Choosing moments to bound the energy of a C₁₂H₁₂ dication with one hexagon in the Hubbard model

The neutral parent is C₁₂H₁₂, with the SMILES [CH2]C(=C)C([CH2])=Cc1ccccc1. Its 12 carbons, numbered in that order, have one π orbital each, and the 12 bonds are 1–2–3, 4–5, 6–7–…–12, 2–4, 4–6 and 7–12. The Hamiltonian is H = −t Σ hᵢⱼ + U Σ nᵢ↑nᵢ↓, where hᵢⱼ = Σσ (c†ᵢσ cⱼσ + h.c.) hops along a bond. Here t = 1 and U = 6, so energies are in units of t.

E₀ is the lowest energy of this finite lattice model with 10 π electrons. Which of 10 families of constraints raise a lower bound on it most?

Bounds are rounded outwards (lower ones down, upper ones up), and in the table of candidates, shares between 1.5% and 2% are rounded down. Unless stated otherwise, gaps and percentages come from the printed numbers.

The Hückel levels are ±2.212, ±1.925, ±1.297, ±1, ±0.849 and 0 (twice), so 10 free electrons close a shell below a gap of 0.849, at a total of −14.57. With the interaction, the best determinant found, which breaks spin symmetry with |n↑ − n↓| up to 0.93, gives E₀ ≤ −5.728, and a Lanczos vector of spin 0 over 627,264 determinants gives E₀ ≤ −7.511. Their difference, 1.783, serves as the correlation energy.

A ground state makes the matrix ⟨A†B⟩ positive semidefinite for A, B in any list of operators, and has ⟨A†(Σnᵢ − 10)⟩ = 0, so the least ⟨H⟩ under these conditions is a lower bound. The first list has 1, cᵢσ, nᵢ, nᵢ↑nᵢ↓, cᵢ↑cᵢ↓, the spins Sᵢ and their adjoints. Averaging over spin rotations and the four permutations of the atoms that preserve H leaves 295 unknown moments, and the bound is −14.566, which up to rounding is no better than dropping the interaction. No state has the optimal moments found. They make atom 2 empty, single and double with probabilities p₀ = 0.0002, p₁ = 0.9998 and p₂ = 0.0000, for which Cauchy–Schwarz limits √(⟨h₁₂⟩² + ⟨h₂₃⟩² + ⟨h₂₄⟩²) to √(8p₁)(√p₀ + √p₂) = 0.04, yet they have √(1.328² + 1.328² + 0.684²) = 2.00.

At atom 2 the equations of motion are
  [c₂↑, H] = −c₁↑ − c₃↑ − c₄↑ + 6n₂↓c₂↑,
  [n₂↓c₂↑, H] = 6n₂↓c₂↑ − (n₂↓c₁↑ − S⁻₂c₁↓ + c†₁↓c₂↑c₂↓) − (n₂↓c₃↑ − S⁻₂c₃↓ + c†₃↓c₂↑c₂↓) − (n₂↓c₄↑ − S⁻₂c₄↓ + c†₄↓c₂↑c₂↓).
They suggest some of these 10 candidates, each taken together with adjoints, spin-rotated images and i ↔ j:
- Hubbard operators: nᵢ↓cᵢ↑ on the 12 atoms
- bond hops: c†ᵢσ cⱼσ′ on the 12 bonds
- bond pairs: cᵢσ cⱼσ′ on the 12 bonds
- spin-dressed electrons: Sᶻᵢcⱼ↑ + S⁻ᵢcⱼ↓ on the 12 bonds
- pair-dressed holes: c†ⱼ↓cᵢ↑cᵢ↓ on the 12 bonds
- assisted hops: Σσ (nᵢ,−σ − ½)c†ᵢσ cⱼσ on the 12 bonds
- spin-dressed Hubbard operators: Sᶻᵢ(nⱼ↓ − ½)cⱼ↑ + S⁻ᵢ(nⱼ↑ − ½)cⱼ↓ on the 12 bonds
- distant spin dressings: Sᶻᵢcₖ↑ + S⁻ᵢcₖ↓ on the 15 pairs i, k two bonds apart
- distant pair dressings: c†ₖ↓cᵢ↑cᵢ↓ on the 15 pairs i, k two bonds apart
- three-site density matrices: ρ ⪰ 0 on the 15 connected triples

Each round tries every candidate left. The table gives the share of the remaining gap that it closes, and the best is kept. A row ends when its family is kept, and too large means over 3500 moments. Nothing tried in round 6 reaches 2%, so we stop there. Figures for sets whose bounds aren't printed use unrounded values.

candidate | round 1 | round 2 | round 3 | round 4 | round 5 | round 6
Hubbard operators | 73% | 46%
bond hops | 66% | 29% | 4% | 1% | 0.1% | 0.2%
bond pairs | 31% | 19% | 5% | 0.4% | 0.2% | <0.1%
spin-dressed electrons | 0% | 42% | 36%
pair-dressed holes | 46% | 16% | 7% | 8% | 7% | too large
assisted hops | 45% | 16% | 13% | 7% | 1% | 0.1%
spin-dressed Hubbard operators | 0% | 12% | 13% | 26%
distant spin dressings | 0% | 5% | 12% | 13% | 25%
distant pair dressings | 3% | 1% | 1.5% | 6% | 6% | too large
three-site density matrices | 77%

round | added | moments | largest block | seconds for the kept set | E₀ ≥ | gap/correlation energy
1 | three-site density matrices | 1019 | 18 | 1.5 | −9.158 | 92%
2 | Hubbard operators | 1082 | 18 | 1.9 | −8.402 | 50%
3 | spin-dressed electrons | 1353 | 34 | 3.1 | −8.080 | 32%
4 | spin-dressed Hubbard operators | 1812 | 50 | 5.0 | −7.934 | 24%
5 | distant spin dressings | 2742 | 69 | 15 | −7.828 | 18%

The spin-dressed electrons work together with the three-site density matrices: they raise the bound by under 0.001 in round 1, but by 0.691 in round 2. Once the three-site density matrices are in, the gain from Hubbard operators falls from 5.149 to 0.756. Leaving one family out of the final set multiplies its gap by 1.60 (three-site density matrices), 2.0 (Hubbard operators), 2.0 (spin-dressed electrons), 1.56 (spin-dressed Hubbard operators) and 1.33 (distant spin dressings).

Here are some uncertified moments of the optima found, beside the symmetry-averaged trial state's.

moment | round 1 | round 2 | round 5 | trial state
⟨n₁⟩ | 0.794 | 0.895 | 0.848 | 0.744
⟨n₂⟩ | 0.789 | 0.838 | 0.777 | 0.682
⟨n₄⟩ | 0.826 | 0.798 | 0.792 | 0.856
⟨n₅⟩ | 0.862 | 0.899 | 0.878 | 0.897
⟨n₆⟩ | 0.809 | 0.800 | 0.792 | 0.820
⟨n₁↑n₁↓⟩ | 0.014 | 0.018 | 0.015 | 0.008
⟨n₂↑n₂↓⟩ | 0.059 | 0.060 | 0.052 | 0.042
⟨n₄↑n₄↓⟩ | 0.059 | 0.054 | 0.052 | 0.059
⟨n₅↑n₅↓⟩ | 0.017 | 0.019 | 0.019 | 0.026
⟨n₆↑n₆↓⟩ | 0.037 | 0.028 | 0.030 | 0.036
⟨h₁₂⟩ | 0.991 | 0.867 | 0.877 | 0.931
⟨h₂₄⟩ | 1.043 | 0.905 | 0.787 | 0.694
⟨h₄₅⟩ | 1.002 | 0.920 | 0.919 | 1.014
⟨h₄₆⟩ | 0.973 | 0.878 | 0.824 | 0.692
⟨h₆₇⟩ | 1.083 | 0.956 | 0.928 | 1.002
⟨S₁·S₂⟩ | −0.291 | −0.314 | −0.241 | −0.160
⟨S₂·S₄⟩ | −0.211 | −0.137 | −0.104 | −0.078
⟨S₄·S₅⟩ | −0.390 | −0.355 | −0.303 | −0.424
⟨S₄·S₆⟩ | −0.228 | −0.168 | −0.156 | −0.145

The mean occupations per one-electron orbital, each rounded on its own, are:

level | round 1 | round 2 | round 5 | trial state
−2.212 | 1.995 | 1.871 | 1.760 | 1.742
−1.925 | 1.985 | 1.823 | 1.736 | 1.701
−1.297 | 1.925 | 1.581 | 1.589 | 1.581
−1.000 | 1.452 | 1.375 | 1.476 | 1.611
−0.849 | 1.340 | 1.295 | 1.299 | 1.390
0.000 | 0.321 | 0.636 | 0.574 | 0.403
0.849 | 0.029 | 0.212 | 0.244 | 0.269
1.000 | 0.004 | 0.110 | 0.229 | 0.321
1.297 | 0.050 | 0.149 | 0.187 | 0.221
1.925 | 0.251 | 0.132 | 0.169 | 0.175
2.212 | 0.326 | 0.180 | 0.163 | 0.183

With the multipliers checked in interval arithmetic, the families kept give −7.828 ≤ E₀ ≤ −7.511. For other values of U, here is the bracket with the first list and Hubbard operators, and the share of it that one more family closes.

U | 1 | 2 | 4 | 8 | 16
E₀ ≤ | −12.574 | −10.973 | −8.776 | −6.749 | −5.481
E₀ ≥ | −12.715 | −11.503 | −10.181 | −8.928 | −8.031
bond hops | 1% | 8% | 9% | 5% | 3%
bond pairs | 0% | 0% | 0% | 0% | 0%
spin-dressed electrons | 56% | 60% | 56% | 55% | 56%
pair-dressed holes | 13% | 10% | 6% | 4% | 3%
assisted hops | 0% | 0.5% | 12% | 29% | 54%
spin-dressed Hubbard operators | 13% | 12% | 14% | 22% | 33%
distant spin dressings | 42% | 41% | 31% | 26% | 25%
distant pair dressings | 10% | 8% | 6% | 3% | 2%
three-site density matrices | 26% | 42% | 49% | 58% | 71%